Which solvable potential comes closest to the Hulthén potential?

In the continuum in three dimensions, H = −½∇² + V(r) in atomic units, with V(r) = −0.01/(e^(0.01r) − 1). With n radial nodes, bound the levels (n = 0, ℓ = 1), (n = 0, ℓ = 2) and (n = 1, ℓ = 1) by pointwise comparison with solvable potentials. Errors, in brackets, are relative to the binding energy.

Bounds are rounded outwards (lower ones down, upper ones up); bounds on U − W may have an extra margin. Errors and the gap come from the printed numbers.

Let U be V plus the centrifugal term. If U − W ≥ c everywhere, min–max puts each level above c plus W's level, and U − W ≤ c puts it below. Each c is proved in interval arithmetic, for rounded parameters. Only some of the forms tried are listed. On each side the last is the best, leaving aside any that barely improves on a simpler one. Errors are measured from the middle of the node count's interval.

For n = 0, ℓ = 1, U = −0.01/(e^(0.01r) − 1) + 1/r², and a validated node count gives −0.1200417 < E < −0.1200416.
- The Coulomb form, W = ½[s(s − 1)/r² − b/r], has the level ½[−b²/(2n + 2s)²]. With s = 2 and b = 2: W = 1/r² − 1/r and U − W ≥ 0, tightest at r = ∞. Adding ½[−(2/4)²] ≈ −0.12500 gives E ≥ −0.1250 (4.1%).
- Kratzer, with s = 1.97 and b = 1.94: W = 0.95545/r² − 0.97/r and U − W ≥ −0.00008, tightest at r ≈ 3.0 and ∞. Adding ½[−(1.94/3.94)²] ≈ −0.121222 gives E ≥ −0.1214 (1.1%).
- The oscillator form, W = ½[s(s − 1)/r² + b²r²], has the level ½[b(4n + 2s + 1)]. With s = 2 and b = 0.0638: W = 1/r² + 0.00203522r² and U − W ≤ −0.2345, tightest at r ≈ 6.3. Adding ½[0.0638·5] ≈ 0.1595 gives E ≤ −0.075 (38%).
- Coulomb, with s = 2 and b = 2: W = 1/r² − 1/r and U − W ≤ 0.0050001, tightest at r = 0. Adding ½[−(2/4)²] ≈ −0.1250000 gives E ≤ −0.119999 (0.036%).
- From above, the search found no gain from moving s away from 2 in the Coulomb and oscillator forms.
The gap is 1.2%. This is how far the two best curves lie from U:
r | 1.5 | 2.8 | 4.7 | 7.3 | 11
probability inside r | 2% | 15% | 51% | 85% | 98%
Kratzer, below | 0.00487 | 0.00002 | 0.00067 | 0.00175 | 0.00263
Coulomb, above | 0.00001 | 0.00002 | 0.00004 | 0.00006 | 0.00009

For n = 0, ℓ = 2, U = −0.01/(e^(0.01r) − 1) + 3/r², and a validated node count gives −0.0506431 < E < −0.0506430.
- Kratzer, with s = 2.89 and b = 1.85: W = 2.73105/r² − 0.925/r and U − W ≥ −0.000289, tightest at r ≈ 7.2. Adding ½[−(1.85/5.78)²] ≈ −0.051222 gives E ≥ −0.05152 (1.7%).
- Oscillator, with s = 3 and b = 0.0228: W = 3/r² + 0.00025992r² and U − W ≤ −0.11571, tightest at r ≈ 12. Adding ½[0.0228·7] ≈ 0.07980 gives E ≤ −0.0359 (29%).
- Coulomb, with s = 3 and b = 2: W = 3/r² − 1/r and U − W ≤ 0.0050001, tightest at r = 0. Adding ½[−(2/6)²] ≈ −0.0555556 gives E ≤ −0.050555 (0.17%).

For n = 1, ℓ = 1, U = −0.01/(e^(0.01r) − 1) + 1/r², and a validated node count gives −0.050660 < E < −0.050659.
- Coulomb, with s = 2 and b = 2: W = 1/r² − 1/r and U − W ≥ 0, tightest at r = ∞. Adding ½[−(2/6)²] ≈ −0.05556 gives E ≥ −0.0556 (9.8%).
- Kratzer, with s = 1.93 and b = 1.91: W = 0.89745/r² − 0.955/r and U − W ≥ 0, tightest at r ≈ 4.6 and ∞. Adding ½[−(1.91/5.86)²] ≈ −0.05312 gives E ≥ −0.0532 (5.0%).
- Oscillator, with s = 2 and b = 0.011: W = 1/r² + 0.0000605r² and U − W ≤ −0.06935, tightest at r ≈ 20. Adding ½[0.011·9] ≈ 0.04950 gives E ≤ −0.0198 (61%).
- Coulomb, with s = 2 and b = 2: W = 1/r² − 1/r and U − W ≤ 0.005001, tightest at r = 0. Adding ½[−(2/6)²] ≈ −0.055556 gives E ≤ −0.05055 (0.22%).

By these comparisons, the step from (n = 1, ℓ = 1) up to (n = 0, ℓ = 2) is between −0.0010 and 0.0027, which leaves their order open.